A local energy with a node for a quartic single well

A particle on the line has H = −d²/dx² + V with V = 9x⁴ + x³ − 9x (ħ²/2m = 1). E₀ < E₁ < … are its levels. Bound the excited level E₁.

Bounds are rounded outwards (lower ones down, upper ones up). Gaps and percentages come from the rounded numbers as printed.

Let ξ = P exp(−∫W dx) have one node. States that vanish at ξ's node form a subspace of codimension one, on which Barta's argument works on each side, so E₁ ≥ inf U with U = Hξ/ξ = V + W′ − W² + (2WP′ − P″)/P. W is chosen to cancel the pole, and primes mean d/dx.

Take P = x − 1/3 and W = 10x/3 − 10/9. Then
  2WP′ − P″ = 20x/3 − 20/9 = (20/3)(x − 1/3)
  V + W′ − W² = 9x⁴ + x³ − 100x²/9 − 43x/27 + 170/81
  U = 9x⁴ + x³ − 100x²/9 − 43x/27 + 710/81
  U − 9/2 = 9x⁴ + x³ − 100x²/9 − 43x/27 + 691/162 = 9(x² + x/18 − 2/3)² + (31/36)(x − 50/93)² + 83/5022 ≥ 0
so E₁ ≥ 9/2 = 4.5.

Take P = x − 1/3 and W = 5x²/3 + 7x/3 − 26/27. Then
  2WP′ − P″ = 10x²/3 + 14x/3 − 52/27 = (10x/3 + 52/9)(x − 1/3)
  V + W′ − W² = 56x⁴/9 − 61x³/9 − 181x²/81 − 95x/81 + 1025/729
  U = 56x⁴/9 − 61x³/9 − 181x²/81 + 175x/81 + 5237/729
  U − 19/3 = (56/9)(x² − 61x/112 − 1/3)² + (4/261)(x − 29/9)² + 27635x²/526176 ≥ 0
so E₁ ≥ 19/3 > 6.33.

Upper bound. The eigenvalues of H on any two-dimensional subspace, its Ritz values, lie above E₀ and E₁ in turn. Take φ = e^(−2(x − 1/4)²) and the orthogonal χ = (x − 1/4)φ. Matrix elements are taken as (g, Hh) = ∫(g′h′ + Vgh). Averaging over the normalized φ², x is Gaussian with mean 1/4 and variance 1/8, so ⟨x⟩ = 1/4, ⟨x²⟩ = 3/16, ⟨x³⟩ = 7/64, ⟨x⁴⟩ = 25/256, ⟨x⁵⟩ = 81/1024 and ⟨x⁶⟩ = 331/4096. Then
  (φ, Hφ) = ⟨9x⁴ + x³ + 16x² − 17x + 1⟩ = 225/256 + 7/64 + 3 − 17/4 + 1 = 189/256
  (φ, Hχ) = ⟨9x⁵ − 5x⁴/4 + 63x³/4 − 21x² + 5x/4 + 3/4⟩ = 729/1024 − 125/1024 + 441/256 − 63/16 + 5/16 + 3/4 = −9/16
  (χ, Hχ) = ⟨9x⁶ − 7x⁵/2 + 257x⁴/16 − 399x³/16 + 5x²/2 + 39x/16 + 9/16⟩ = 2979/4096 − 567/2048 + 6425/4096 − 2793/1024 + 15/32 + 39/64 + 9/16 = 1909/2048
  ‖χ‖² = ⟨x² − x/2 + 1/16⟩ = 3/16 − 1/8 + 1/16 = 1/8
The Ritz values solve (E − 189/256)(E − 1909/256) = 81/32, so E₀ ≤ 1049/256 − √((215/64)² + 81/32) < 0.39 and E₁ ≤ 1049/256 + √((215/64)² + 81/32) < 7.82.

So 6.33 ≤ E₁ ≤ 7.82, a gap of 20% of the spacing E₁ − E₀ (7.37). Numerically (uncertified) E₁ ≈ 7.604. On the same scale the lower bounds 4.50 and 6.33 miss it by 42% and 17%, and the upper by 2.9%.